Order of two Bloch levels at U in an orthorhombic lattice with space group P222

A particle in the infinite continuum has H = −∇² + V, with

V = 0.5 C₁ − 0.4 C₂ + 0.5 C₃ + 0.5 C₄
C₁ = cos x
C₂ = cos y
C₃ = cos y cos z
C₄ = sin x sin y sin z

The coordinates are the phases bᵢ·r of the cell's reciprocal basis, so ∇² = ∂x² + 1.5∂y² + 2∂z², with energies in units of ħ²b₁²/2m. Reciprocal vectors G = (h, j, l) have integer entries, and |G|² = h² + 1.5j² + 2l².

At Bloch vector k = (1/2, 0, 1/2), sector A is even under (x, y, z) → (−x, y, −z), and odd under (−x, −y, z). Sector B is even under (−x, −y, z), and odd under (−x, y, −z). Bound their lowest levels, E_A and E_B, and Δ = E_B − E_A.

Bounds are rounded outwards (lower ones down, upper ones up), and each term in a sum's upper bound is rounded up. Percentages and bounds on Δ come from the printed numbers.

Term by term V ≥ −(0.5×1 + 0.4×1 + 0.5×1 + 0.5×1) = −1.9, and subdividing the cell proves V ≥ v = −1.41.

Sector A has symmetrized waves of kinetic energy 0.75, 2.25, 2.25, …, of which eight are needed.

function | kinetic energy t | mean square
f₁ = sin(x/2) sin(z/2) | 0.75 | 1/4
f₂ = sin(x/2) cos y sin(z/2) | 2.25 | 1/8
f₃ = cos(x/2) sin y cos(z/2) | 2.25 | 1/8
f₄ = sin(3x/2) sin(z/2) | 2.75 | 1/4
f₅ = cos(3x/2) sin y cos(z/2) | 4.25 | 1/8
f₆ = sin(x/2) cos y sin(3z/2) | 6.25 | 1/8
f₇ = cos(x/2) sin y cos(3z/2) | 6.25 | 1/8
f₈ = cos(3x/2) sin y cos(3z/2) | 8.25 | 1/8

C₁f₁ = −(1/2) f₁ + (1/2) f₄
C₂f₁ = f₂
C₃f₁ = −(1/2) f₂ + (1/2) f₆
C₄f₁ = (1/4) f₃ − (1/4) f₅ − (1/4) f₇ + (1/4) f₈
Vf₁ = −0.25 f₁ − 0.65 f₂ + 0.125 f₃ + 0.25 f₄ − 0.125 f₅ + 0.25 f₆ − 0.125 f₇ + 0.125 f₈

So f₁ has energy θ = 0.75 − 0.25 = 0.5, and squared couplings (after normalization) w₂ = 0.65²/2 = 0.21125, w₃ = 0.125²/2 = 0.0078125, w₄ = 0.25² = 0.0625, w₅ = 0.125²/2 = 0.0078125, w₆ = 0.25²/2 = 0.03125, w₇ = 0.125²/2 = 0.0078125 and w₈ = 0.125²/2 = 0.0078125. W = V − v is nonnegative with mean 1.16 in f₁, so Cauchy–Schwarz gives W ≥ |Wf₁⟩⟨Wf₁|/⟨f₁, Wf₁⟩ (Aronszajn). This rank-one term lifts the lowest level of −∇² + v from −0.66 to at least E, for any E between that and the next level, 0.84, at which Σ w/(t + v − E) ≤ 1.16²/(E + 0.66) − 1.16. At E = 0.19 the left side is 0.2190625/0.65 + 0.0625/1.15 + 0.0078125/2.65 + 0.0390625/4.65 + 0.0078125/6.65 ≤ 0.338 + 0.055 + 0.003 + 0.009 + 0.002 = 0.407 and the right is at least 0.423, so E_A ≥ 0.19. V averages −0.25 in f₂, so f₁ + u f₂ has energy (0.5 − 0.65 u + u²)/(1 + 0.5 u²), and u = 0.4 gives E_A ≤ 0.38.

Sector B starts at t = 0.75, 2.25, 2.25, …, of which eight are needed.

function | t | mean square
g₁ = cos(x/2) sin(z/2) | 0.75 | 1/4
g₂ = sin(x/2) sin y cos(z/2) | 2.25 | 1/8
g₃ = cos(x/2) cos y sin(z/2) | 2.25 | 1/8
g₄ = cos(3x/2) sin(z/2) | 2.75 | 1/4
g₅ = sin(3x/2) sin y cos(z/2) | 4.25 | 1/8
g₆ = sin(x/2) sin y cos(3z/2) | 6.25 | 1/8
g₇ = cos(x/2) cos y sin(3z/2) | 6.25 | 1/8
g₈ = sin(3x/2) sin y cos(3z/2) | 8.25 | 1/8

C₁g₁ = (1/2) g₁ + (1/2) g₄
C₂g₁ = g₃
C₃g₁ = −(1/2) g₃ + (1/2) g₇
C₄g₁ = (1/4) g₂ + (1/4) g₅ − (1/4) g₆ − (1/4) g₈
Vg₁ = 0.25 g₁ + 0.125 g₂ − 0.65 g₃ + 0.25 g₄ + 0.125 g₅ − 0.125 g₆ + 0.25 g₇ − 0.125 g₈

Here θ = 0.75 + 0.25 = 1, and w₂ = 0.125²/2 = 0.0078125, w₃ = 0.65²/2 = 0.21125, w₄ = 0.25² = 0.0625, w₅ = 0.125²/2 = 0.0078125, w₆ = 0.125²/2 = 0.0078125, w₇ = 0.25²/2 = 0.03125 and w₈ = 0.125²/2 = 0.0078125. Now W has mean 1.66, and E = 0.49 lies between −0.66 and 0.84. The sum is 0.2190625/0.35 + 0.0625/0.85 + 0.0078125/2.35 + 0.0390625/4.35 + 0.0078125/6.35 ≤ 0.626 + 0.074 + 0.004 + 0.009 + 0.002 = 0.715, against 1.66²/1.15 − 1.66 ≥ 0.736, so E_B ≥ 0.49. V averages 0.25 in g₃, so g₁ + u g₃ has energy (1 − 0.65 u + 1.25 u²)/(1 + 0.5 u²), and u = 0.4 gives E_B ≤ 0.88.

So far 0.11 ≤ Δ ≤ 0.69, which already puts A lower. Now let P project on a sector's n functions of least kinetic energy, listed above or not. Ritz's upper bound ignores the rest. Schur's lower bound keeps the couplings to them, but lowers V to −1.41 among them. Aronszajn's lowers W = V + 1.41 ≥ 0 to WP(PWP)⁻¹PW, and also bounds the second level, which Temple's inequality needs.

sector | n | Ritz (upper) | Schur | Aronszajn | Temple | (upper − best lower)/splitting | time
A | 1 | 0.50 | 0.12 | 0.19 | −0.49 | 64% | 4 ms
A | 3 | 0.367 | 0.296 | 0.301 | 0.249 | 14% | 4 ms
A | 7 | 0.338 | 0.326 | 0.327 | 0.306 | 2.3% | 4 ms
A | 17 | 0.32904 | 0.32860 | 0.32861 | 0.32684 | 0.088% | 5 ms
A | 41 | 0.3286622 | 0.3286576 | 0.3286576 | 0.3286177 | 0.00094% | 9 ms
B | 1 | 1.00 | 0.41 | 0.49 | no bound | 105% | 3 ms
B | 3 | 0.87 | 0.74 | 0.75 | 0.65 | 25% | 3 ms
B | 7 | 0.826 | 0.812 | 0.813 | 0.774 | 2.7% | 3 ms
B | 17 | 0.81656 | 0.81605 | 0.81605 | 0.81271 | 0.10% | 4 ms
B | 41 | 0.8161300 | 0.8161240 | 0.8161240 | 0.8160447 | 0.0012% | 7 ms

Hence 0.4874618 ≤ Δ ≤ 0.4874724, and A is lower. Among all the levels at this k (uncertified), E_A is band 1 and E_B is band 3.

First-order perturbation theory gives Δ = 0.5. Second order gives 0.5 − 0.2190625/1.5 − 0.0625/2 − 0.0078125/3.5 − 0.0390625/5.5 − 0.0078125/7.5 ≈ 0.3123323 for A, which is provably too low, by about 3.3% of |Δ|. For B it gives 1 − 0.2190625/1.5 − 0.0625/2 − 0.0078125/3.5 − 0.0390625/5.5 − 0.0078125/7.5 ≈ 0.8123323, which is provably too low, by about 0.78% of |Δ|.

Against E_A ≈ 0.32866, at n = 7 the Ritz value, 0.33763, is 0.00897 too high and the Schur bound, 0.32667, is 0.00199 too low. The omitted part of the state has mean kinetic energy 6.6 and mean potential −0.4 (uncertified), where the bound assumes −1.41. Giving every omitted function the least of their kinetic energies, 6.25, makes the Schur bound 0.32566, which multiplies its error by 1.5. Using the floor −1.9 instead makes the Schur bound 0.32543, which multiplies its error by 1.6.